Certifying the spin gap of a 12-site piece of the triangular lattice in the Hubbard model

The sites, with one orbital each, lie on a triangular grid:

 1   2   3   4       5   6
   7       8   9  10  11
            12

The 17 nearest-neighbour bonds are 1–2–3–4, 5–6, 8–9–10–11, 1–7, 2–7, 3–8, 4–8, 4–9, 5–10, 5–11, 6–11, 8–12 and 9–12. The Hamiltonian is H = −t Σ hᵢⱼ + U Σ nᵢ↑nᵢ↓, where hᵢⱼ = Σσ (c†ᵢσ cⱼσ + h.c.) hops along a bond. Here t = 1 and U = 1, so energies are in units of t.

For six electrons in this finite lattice model, E(S) is the lowest energy with total spin S. Which spin lies lowest, and by how much?

Bounds are rounded outwards (lower ones down, upper ones up). Gaps and percentages come from the rounded numbers.

The one-electron levels are −3.130, −2.547, −2.090, −0.775, −0.147, 0.397, 1 (three times), 1.437, 1.737 and 2.119, so six free electrons close a shell below a gap of 1.315. Site by site, the frontier orbitals are (0.51, 0.56, 0.14, −0.10, 0.12, 0.11, 0.51, −0.16, −0.20, 0.02, 0.12, −0.17) at −2.090 and (0.25, −0.06, −0.55, −0.30, −0.09, −0.24, 0.25, −0.07, 0.39, 0.26, −0.09, 0.41) at −0.775.

S | multiplets | free electrons | E(S) ≤ (Lanczos vector)
0 | 15,730 | −15.53 | −14.814
1 | 23,166 | −14.22 | −13.629
2 | 8,580 | −11.82 | −11.436
3 | 924 | −8.29 | −8.292

The trial states suggest Δ = E(1) − E(0) ≈ 1.185, but a positive lower bound on Δ needs a lower bound on E(1) above −14.814. We minimize ⟨H⟩ over moments for which ⟨A†B⟩ is a positive semidefinite matrix, and verify the dual solution in interval arithmetic. The sector enters as ⟨A†Z⟩ = 0 for Z = Σnᵢ − 6 and the total Sᶻ − S and S⁺, which annihilate a multiplet's top state. Moments are averaged over the four permutations of the sites that preserve H. Rung 0 draws A and B from 1, cᵢσ, nᵢ, nᵢ↑nᵢ↓, cᵢ↑cᵢ↓ and the spins Sᵢ, and each later rung adds a family, all together with adjoints, spin-rotated images and i ↔ j.

rung | added | moments | seconds | E(0) ≥ | E(1) ≥ | Δ ≥ | Δ ≤
0 | – | 347 and 635 | 0.4 | −15.534 | −14.219 | 0.595 | 1.905
1 | nᵢ↓cᵢ↑ on the 12 sites | 486 and 913 | 0.8 | −14.860 | −13.698 | 1.116 | 1.231
2 | Sᶻᵢcⱼ↑ + S⁻ᵢcⱼ↓ on the 17 bonds | 1198 and 2415 | 8.9 | −14.823 | −13.655 | 1.159 | 1.194
3 | c†ᵢσ cⱼσ′ and cᵢσ cⱼσ′ on the 17 bonds | 1957 and 4402 | 38 | −14.820 | −13.644 | 1.170 | 1.191

Rung 0 is the first to prove Δ > 0, and the last bracket is 1.8% as wide as the expected gap. For the other spins, rung 0 without the condition on S⁺ gives E(S) ≥ −11.820 for all S ≥ 2. So the ground state is a singlet, and these bounds put every other spin at least 1.170 higher. The differences of each rung's two lower bounds, 1.162, 1.168 and 1.176 from rung 1 on, are only estimates. At rung 1, a rotation-invariant mixture with only ⟨S²⟩ ≥ 2 has 486 moments and gives E(1) ≥ −14.860, a loss of 1.162. Keeping Sᶻ = 1 but dropping the condition on S⁺ gives −13.698, with no loss at these digits.

Some uncertified moments at rung 3, beside the symmetry-averaged trial states', are:

moment | S = 0, optimum | S = 0, trial | S = 1, optimum | S = 1, trial
⟨Sᶻ₁⟩ | 0.000 | 0.000 | 0.167 | 0.169
⟨Sᶻ₂⟩ | 0.000 | 0.000 | 0.160 | 0.162
⟨Sᶻ₃⟩ | 0.000 | 0.000 | 0.172 | 0.175
⟨Sᶻ₄⟩ | 0.000 | 0.000 | 0.048 | 0.047
⟨Sᶻ₅⟩ | 0.000 | 0.000 | 0.009 | 0.007
⟨Sᶻ₆⟩ | 0.000 | 0.000 | 0.033 | 0.030
⟨Sᶻ₈⟩ | 0.000 | 0.000 | 0.008 | 0.006
⟨Sᶻ₉⟩ | 0.000 | 0.000 | 0.089 | 0.089
⟨h₁₂⟩ | 1.233 | 1.237 | 0.647 | 0.641
⟨h₁₇⟩ | 1.114 | 1.117 | 0.734 | 0.731
⟨h₂₃⟩ | 0.685 | 0.681 | 0.576 | 0.571
⟨h₃₄⟩ | 0.652 | 0.650 | 0.988 | 0.994
⟨h₃₈⟩ | 0.724 | 0.723 | 0.822 | 0.824
⟨h₄₈⟩ | 0.985 | 0.986 | 0.998 | 1.002
⟨h₄₉⟩ | 0.861 | 0.862 | 0.609 | 0.607
⟨h₅₆⟩ | 0.943 | 0.943 | 0.960 | 0.964
electrons per orbital at −2.547 | 1.992 | 1.993 | 1.984 | 1.991
electrons per orbital at −2.090 | 1.985 | 1.990 | 1.008 | 1.001
electrons per orbital at −0.775 | 0.008 | 0.004 | 0.989 | 0.996
electrons per orbital at −0.147 | 0.003 | 0.002 | 0.011 | 0.005

For other values of U the first rungs give these lower bounds on Δ.

U | E(0) ≤ | E(1) ≤ | difference | rung 1 | rung 2
−8 | −28.767 | −24.036 | 4.731 | 2.610 | 3.240
−2 | −17.517 | −15.810 | 1.707 | 1.262 | 1.466
2 | −14.233 | −13.150 | 1.083 | 0.861 | 1.006
4 | −13.377 | −12.442 | 0.935 | 0.367 | 0.745
8 | −12.383 | −11.620 | 0.763 | −0.344 | 0.404
16 | −11.520 | −10.911 | 0.609 | −1.048 | 0.087